The Neumann gap of a hexomino

· · A B C
D E F · ·

With ∂ψ/∂n = 0 on the boundary of these 6 unit squares, the continuum −∇² has λ₁ = 0. Bound λ₂. How good are the upper bounds from its area and moments?

Bounds are rounded outwards (lower ones down, upper ones up). Widths and ratios come from the printed bounds.

Let m be the mean of ψ on a square. Over adjacent pairs, Σ(m − m′)² ≤ ∫|∇ψ|², and the variance within the squares is at most ∫|∇ψ|²/π². Adding the variances between and within them gives 1/λ₂ ≤ 1/a + 1/π², where a is the gap of the squares' graph Laplacian.

The graph is a tree. Join every pair of squares by its path. By Cauchy–Schwarz, 6/a is at most the largest total length of the paths through one link.

link | smaller side | sizes | each side's summed distances to it | total length
AF | ABC | 3, 3 | 3, 3 | 3×3 + 3×3 + 3×3 = 27
AB | BC | 2, 4 | 1, 6 | 2×4 + 4×1 + 2×6 = 24
EF | DE | 2, 4 | 1, 6 | 2×4 + 4×1 + 2×6 = 24
BC | C | 1, 5 | 0, 10 | 5 + 10 = 15
DE | D | 1, 5 | 0, 10 | 5 + 10 = 15

So a ≥ 2/9 and λ₂ ≥ 0.217. The Laplacian has the diagonal (2, 2, 1, 1, 2, 2). With 0.267 taken off it, the pivots are 1.73, 1.16, −0.132, 0.733, 0.369, 0.043. Only C's is negative, so a > 0.267 and λ₂ ≥ 0.259. From above, try a bilinear ψ with these corner values:

  ·   ·   4   9  19  24
−24 −19  −5   5  19  24
−24 −19  −9  −4   ·   ·

Summed from A to F, ∫|∇ψ|² = (616 + 904 + 150 + 150 + 904 + 616)/6 = 1670/3, ∫ψ² = (682 + 6532 + 16716 + 16716 + 6532 + 682)/36 = 11965/9 and ∫ψ = 0. Without its mean, ψ gives λ₂ ≤ 0.419. On triangles of diameter h, Crouzeix–Raviart elements with Liu's correction, and conforming linear ones, give these lower and upper bounds:

h | edges | lower | upper | width/upper | time
1 | 43 | 0.318 | 0.419 | 24% | 5 ms
1/2 | 158 | 0.341 | 0.381 | 10% | 8 ms
1/4 | 604 | 0.351 | 0.367 | 4.4% | 20 ms
1/8 | 2360 | 0.3559 | 0.3618 | 1.6% | 70 ms (also bounding λ₃ to λ₆)

From the picture's lower left corner, the centroid is (5/2, 1), the variances of x and y are 7/4 and 1/3, and their covariance is 1/2. So 3x + y, less its mean, gives λ₂ ≤ 0.525, which is 1.5 times the table's 0.3618. The disc of equal area (Szegő–Weinberger) gives 1.8412²π/6 ≤ 1.78, or 4.9 times.